Casimir inequalities for a spin-(½, ½, ½, 1) Heisenberg strip with four sites, one triangle, one pentagon and one pendant spin per cell

Each cell n ∈ ℤ has spins aₙ, bₙ, cₙ and dₙ of lengths ½, ½, ½ and 1 (ħ = 1), and

H = Σₙ [2 (aₙ·bₙ + aₙ·aₙ₊₁ + bₙ·dₙ + dₙ·bₙ₊₁) + 3 bₙ·cₙ + 4 dₙ·dₙ₊₁].

Bound the ground-state energy per cell, e, in exact rationals by adding angular momenta.

Bounds and percentage ranges are rounded outwards (lower ends down, upper ends up), but a fraction's decimal after ≈ is rounded to the nearest. The gap and percentages come from the printed bounds.

Averaged over n, let x = ⟨aₙ·bₙ⟩, y = ⟨aₙ·aₙ₊₁⟩, z = ⟨bₙ·cₙ⟩, u = ⟨bₙ·dₙ + dₙ·bₙ₊₁⟩/2 and v = ⟨dₙ·dₙ₊₁⟩, so that e = 2x + 2y + 3z + 4u + 4v. A block here is two groups of spins, with one coupling inside each and one between them. The pairs in a group of total length A add up to [A(A + 1) − Σs(s + 1)]/2, and groups of lengths A ≥ B have a scalar product in [−B(A + 1), AB]. A block's lowest level, averaged over its images under the lattice's symmetries, is a linear inequality on the means, and a linear program combines these.

Single bonds give x ≥ −3/4, y ≥ −3/4, z ≥ −3/4, u ≥ −1 and v ≥ −2, so e ≥ −3/2 − 3/2 − 9/4 − 4 − 8 = −69/4 = −17.25.

Blocks of three spins:
- b₁·(a₁ + c₁) ≥ −½×(1 + 1), so x + z ≥ −1 (the last optimum had −3/2).
- a₂·(a₁ + a₃) ≥ −½×(1 + 1), so y ≥ −1/2 (was −3/4).
- (d₁ + b₂ + d₂)² ≥ 3/4 (spin ½ or more) puts its three pairs' sum at or above (3/4 − 2×2 − 3/4)/2, so 2u + v ≥ −2 (was −4).
- d₂·(d₁ + d₃) ≥ −1×(2 + 1), so v ≥ −3/2 (was −2).
Then e = 2(x + z) + 2y + z + 2(2u + v) + 2v ≥ −2 − 1 − 3/4 − 4 − 3 = −43/4 = −10.75. An optimal point is x = −1/4, y = −1/2, z = −3/4, u = −1/4, v = −3/2. Such blocks of four, five or six gain nothing in x, y, z, u and v alone.

Bring in the uncoupled p = ⟨bₙ·dₙ₊₁ + dₙ·bₙ₊₂⟩/2 and q = ⟨dₙ·dₙ₊₂⟩, which must cancel in the end:
- With d₁ + b₂ + d₃ of length ½, 3/2 or 5/2, 5 d₂·(d₁ + b₂ + d₃) + 2 (d₁·b₂ + d₁·d₃ + b₂·d₃) is at least −5 − 4 = −9, −25/2 − 1 = −27/2 or −35/2 + 4 = −27/2, so 7u + 10v + 2p + 2q ≥ −27/2.
- With d₁ + b₂ of length ½ or 3/2, −3 d₃·(d₁ + b₂) + 2 d₁·b₂ is at least −3/2 − 2 = −7/2 or −9/2 + 1 = −7/2, so 2u − 3p − 3q ≥ −7/2.
Then e = 2(x + z) + 2y + z + (4/7)(2u + v) + (12/35)(7u + 10v + 2p + 2q) + (8/35)(2u − 3p − 3q) ≥ −2 − 1 − 3/4 − 8/7 − 162/35 − 4/5 = −289/28 ≈ −10.3214. An optimal point is x = −1/4, y = −1/2, z = −3/4, u = −5/14, v = −9/7, p = 3/14, q = 5/7.

Bring in the uncoupled r = ⟨bₙ·bₙ₊₁⟩, which must cancel in the end:
- With d₁ + b₂ + b₃ + d₃ of length 0, 1, 2 or 3, 3 d₂·(d₁ + b₂ + b₃ + d₃) + d₁·b₂ + d₁·b₃ + d₁·d₃ + b₂·b₃ + b₂·d₃ + b₃·d₃ is at least 0 − 11/4 = −11/4, −6 − 7/4 = −31/4, −9 + 1/4 = −35/4 or −12 + 13/4 = −35/4, so 8u + 6v + 2p + q + r ≥ −35/4.
- With d₁ + b₂ and b₃ + d₃ of lengths (½, ½), (½, 3/2), (3/2, ½) or (3/2, 3/2), −3 (d₁ + b₂)·(b₃ + d₃) + d₁·b₂ + 3 b₃·d₃ is at least −3/4 − 1 − 3 = −19/4, −9/4 − 1 + 3/2 = −7/4, −9/4 + 1/2 − 3 = −19/4 or −27/4 + 1/2 + 3/2 = −19/4, so 4u − 6p − 3q − 3r ≥ −19/4.
Then e = 2(x + z) + 2y + z + (4/13)(7u + 10v + 2p + 2q) + (2/13)(8u + 6v + 2p + q + r) + (8/39)(2u − 3p − 3q) + (2/39)(4u − 6p − 3q − 3r) ≥ −2 − 1 − 3/4 − 54/13 − 35/26 − 28/39 − 19/78 = −531/52 ≈ −10.2115. An optimal point is x = −1/4, y = −1/2, z = −3/4, u = −5/26, v = −37/26, p = 9/26, q = 9/13, r = −3/52.

All two-group blocks of up to six among nine consecutive spins (ordered a₁, b₁, c₁, d₁, a₂, …), with 23 unknowns, give e ≥ −10.1202 from 16 inequalities, a separate certificate that is not printed. The uncoupled p, q and r were picked with hindsight, by trying subsets of the means in this program's certificate.

From above, take products of blocks in which two groups at full length are coupled to their least total spin. The projection theorem gives the moments, and a bond between blocks has their product. Periods of 1 and 2 cells were searched.
- Single spins, repeated every two cells: point a₁, c₁, d₁, b₂ up and b₁, a₂, c₂, d₂ down. Then x = −1/4, y = −1/4, z = −1/4, u = (−2×1/2 + 2×1/2)/4 = 0 and v = −1, so e ≤ −23/4 = −5.75.
- Pairs, repeated every two cells: couple a₁ with a₂ to a singlet, so that ⟨a₁·a₂⟩ = −3/4; likewise b₁ with c₁; likewise b₂ with c₂; point d₁ up and d₂ down. Then x = 0, y = (−3/4 + 0)/2 = −3/8, z = −3/4, u = 0 and v = −1, so e ≤ −7.
- Up to five spins: nothing lower was found.

Numerically, weighted clusters of 11 spins certify e ≥ −9.569 (0.4 s for the best cluster tried), and a matrix-product state of bond dimension 32 certifies e ≤ −9.010 (2 s). The gap between the rational bounds −10.1202 (from all two-group blocks) and −7 is 3.12, about 35% of |e| ≈ 9.010. By the numerical bounds, the rational lower bound's own error is 17 to 36% of that gap.

The matrix-product state has x = −0.1931, y = −0.3979, z = −0.6956, u = −0.0562, v = −1.3793, p = 0.0639, q = 0.7200 and r = −0.0272 (uncertified). Its excess over −531/52, which includes its own error, is the sum of each inequality's slack times its multiplier:

inequality | slack | multiplier | product
x + z ≥ −1 | 0.1113 | 2 | 0.2226
y ≥ −1/2 | 0.1021 | 2 | 0.2042
z ≥ −3/4 | 0.0544 | 1 | 0.0544
7u + 10v + 2p + 2q ≥ −27/2 | 0.8814 | 4/13 | 0.2712
8u + 6v + 2p + q + r ≥ −35/4 | 0.8452 | 2/13 | 0.1300
2u − 3p − 3q ≥ −7/2 | 1.0359 | 8/39 | 0.2125
4u − 6p − 3q − 3r ≥ −19/4 | 2.0634 | 2/39 | 0.1058

These products, from the rounded means, add up to 1.2007.

With coupling J on the v bonds, e = 2x + 2y + 3z + 4u + Jv. Keep to coupled pairs. Other blocks then matter too:
- With d₁ + d₂ of length 0, 1 or 2, 4 b₂·(d₁ + d₂) + d₁·d₂ is at least 0 − 2 = −2, −4 − 1 = −5 or −6 + 1 = −5, so 8u + v ≥ −5.
- b₂·(d₁ + c₂ + d₂) ≥ −½×(5/2 + 1), so z + 2u ≥ −7/4.
- a₂·(a₁ + b₂ + a₃) ≥ −½×(3/2 + 1), so x + 2y ≥ −5/4.

J | optimal x, y, z, u, v | e ≥
0 to 2 | −1/4, −1/2, −3/4, −1/2, −1 | −23/4 − J
2 to 12 | −1/4, −1/2, −3/4, −1/4, −3/2 | −19/4 − (3/2)J